Cutting a ring of 14 sites into fragments: lower bounds in the Hubbard model

The 14 sites have one orbital each, and the 14 bonds are 1–2–…–14 and 1–14. The Hamiltonian is H = −t Σ hᵢⱼ + U Σ nᵢ↑nᵢ↓, where hᵢⱼ = Σσ (c†ᵢσ cⱼσ + h.c.) hops along a bond. Here t = 1 and U = 8, so energies are in units of t.

We bound E₀, the lowest energy of this finite lattice model with 13 electrons, using interacting pieces of at most four sites.

Bounds are rounded outwards (lower ones down, upper ones up). Gaps and percentages come from the printed numbers.

From above, the best determinant found gives −4.400 and a matrix-product state of bond dimension 200 gives E₀ ≤ −6.160, with a hopping energy of −9.87. For a lower bound, put xᵢ = nᵢ − 1 and qᵢ = xᵢ²/2. Since Σxᵢ = −1, the on-site terms equal 8Σqᵢ − 4, and any multiple μ(Σxᵢ + 1) can be subtracted. If H is cut into pieces, E₀ is at least the sum of their lowest eigenvalues, each taken over all electron numbers N and spins S (Anderson's bound).

Start with the bonds. Each term is shared equally among those of the 14 pieces that contain it. Here μ = −3.6, which leaves a constant of −0.4. Like pieces share a row.

piece | how many | N, S | energy ≥
−h₁₂ + 4(q₁ + q₂) + 1.8(x₁ + x₂) | 14 | 2, 0 | −0.829

So E₀ ≥ −0.4 − 14×0.829 = −12.006.

The next table tunes the shares, then adds a free-electron piece that spans the whole graph (its minimum is −Σ|one-electron levels|), and then lets overlapping pieces trade terms Sᵢ·Sⱼ, xᵢxⱼ and longer hops that cancel in the sum. Each entry has its own tuned μ.

pieces | how many | sites in each | equal | tuned | free piece | trades | gap/hopping energy | seconds
bonds | 14 | 2 | −11.95 | −11.95 | −11.83 | −11.83 | 57% | 0.08
stars (a site and its neighbours) | 14 | 3 | −8.33 | −7.99 | −7.99 | −7.99 | 19% | 0.1
connected sets of four | 14 | 4 | −7.93 | −7.30 | −7.30 | −7.29 | 11% | 0.3

For the connected sets of four, the three steps remove 36%, 0% and 1% of the equal shares' gap.

Here is a whole certificate on the connected sets of four, with the shares from the column “tuned” rounded. Here μ = −2.6, which leaves a constant of −1.4. Copies are images under the symmetries of H. A piece's slack is its mean in the symmetry-averaged trial state less its bound.

piece | copies | N, S | energy ≥ | slack
−0.27(h₁₂ + h₃₄) − 0.46h₂₃ + 1.04(q₁ + q₄) + 2.96(q₂ + q₃) + 0.39(x₁ + x₄) + 0.91(x₂ + x₃) | 14 | 3, 1/2 | −0.422 | 0.082

So E₀ ≥ −1.4 − 14×0.422 = −7.308. The best entry in the table of all the cuts gives −7.29 ≤ E₀ ≤ −6.160.